Three electrons in a row of four wells, in one dimension

Three electrons (ħ = m = 1) move in the continuum on the whole line, in the potential v(x) = −5/cosh²((x + 4.25)/0.75) − 4/cosh²((x + 1.25)/0.75) − 4.5/cosh²((x − 1.25)/0.75) − 5/cosh²((x − 4.25)/0.75). They have the softened Coulomb repulsion w(r) = 0.5/√(r² + 0.25). E is the lowest doublet, and E′ the lowest quartet.

Bounds, including those on v, orbital energies and Onsager's cost, are rounded outwards (lower ones down, upper ones up). Gaps come from the printed numbers.

Cutting the line at ±8 with Neumann conditions can only lower E, and v ≥ −0.001 outside. With one, two or three electrons out there, their repulsion dropped and the rest bounded as below, the energy is at least −6.546 − 0.001 = −6.547, −3.304 − 2 × 0.001 = −3.306 or −3 × 0.001 = −0.003. So a lower bound for |x| < 8 holds on the whole line, up to −6.547.

Inside the cuts, orbitals 1 to 4 have energies of at least −3.304, −3.302, −2.964, −2.563. Dropping w gives E ≥ −2 × 3.304 − 3.302 = −9.910.

Onsager: w is positive definite, so the three electrons with countercharges 1, 0.1, 0.4 and 1 at −4.25, −1.25, 1.25 and 4.25 have energy ≥ 0, self-terms included. In place of their repulsion, v gains w(|x + 4.25|) + 0.1w(|x + 1.25|) + 0.4w(|x − 1.25|) + w(|x − 4.25|), at a cost of ½(3 + 1² + 0.1² + 0.4² + 1²)w(0) + 0.04w(2.5) + 0.5w(3) + 0.5w(5.5) + w(8.5) ≤ 2.780. The new levels inside the cuts give E ≥ −2 × 2.385 − 2.371 − 2.780 = −9.921, worse than dropping w.

A preliminary trial state gives E ≤ −9.25. Bazley's inequality w ≥ P[P(w + c)⁻¹P]⁻¹P − c holds for any projection P and shift c > 0. If P keeps the orbital products with energy under the cutoff −9.25 + 3c, all others stay at or above −9.25, and a finite matrix gives the bound. Projected singly, the pairs in the orbitals (1,1,2), even or odd under exchange, would trade means for harmonic means:
pair | number | ⟨w⟩ | 1/⟨1/(w + 0.02)⟩ − 0.02
(1,1) even | 1 | 0.740 | 0.662
(1,2) odd | 1.5 | 0.060 − 0.0003 ≈ 0.060 | 0.059
(1,2) even | 0.5 | 0.060 + 0.0003 ≈ 0.060 | 0.059
First order is about −9.910 + 0.740 + 1.5 × 0.060 + 0.5 × 0.060 ≈ −9.050. The cutoff −9.19 keeps eight doublets and gives −9.261. The best trial state's main configurations in the first eight orbitals have these uncertified weights.
orbitals | energy | in that matrix's lowest state | in the best trial state
(1,2,3) | −3.304 − 3.302 − 2.964 = −9.570 | 0.9491 | 0.9582
(1,1,2) | −2 × 3.304 − 3.302 = −9.910 | 0.0488 | 0.0393
(2,3,3) | −3.302 − 2 × 2.964 = −9.230 | 0.0019 | 0.0019
all others | – | 0.0002 | 0.0006

Rayleigh–Ritz with walls at ±8 gives upper bounds, and gaps are relative to w's effect, 0.660.
c | cutoff | Neumann states | lower | upper | gap | time
0.02 | −9.19 | 8 | −9.261 | −9.249 | 1.8% | 30 ms
0.5 | −7.75 | 20 | −9.2524 | −9.2493 | 0.47% | 20 ms
1 | −6.25 | 79 | −9.25058 | −9.25001 | 0.086% | 30 ms
2 | −3.25 | 341 | −9.250214 | −9.250135 | 0.012% | 80 ms
3 | −0.25 | 870 | −9.250178 | −9.250145 | 0.0050% | 0.36 s
At the fixed cutoff −3.25, c = 0.1 gives −9.250481, c = 1 gives −9.250265, c = 2 gives −9.250214 and c = 2.2 gives only the omitted states' −3.25 − 3 × 2.2 = −9.85. Altogether −9.250178 ≤ E ≤ −9.250145.

The same method encloses the other state.
state | bound without w (inside the cuts) | main orbitals and weight | lower | upper | minus E
lowest quartet | −9.570 | (1,2,3), over 99% | −9.246352 | −9.246338 | [0.003793, 0.003840]

Other repulsions give:
w | E | E′ − E
0.05/√(r² + 0.25) | [−9.82233, −9.82224] | [0.28601, 0.28611]
0.125/√(r² + 0.25) | [−9.69466, −9.69417] | [0.20633, 0.20683]
0.25/√(r² + 0.25) | [−9.4867, −9.4850] | [0.07774, 0.07945]
0.75/√(r² + 0.25) | [−9.08757, −9.08754] | [0.00177, 0.00181]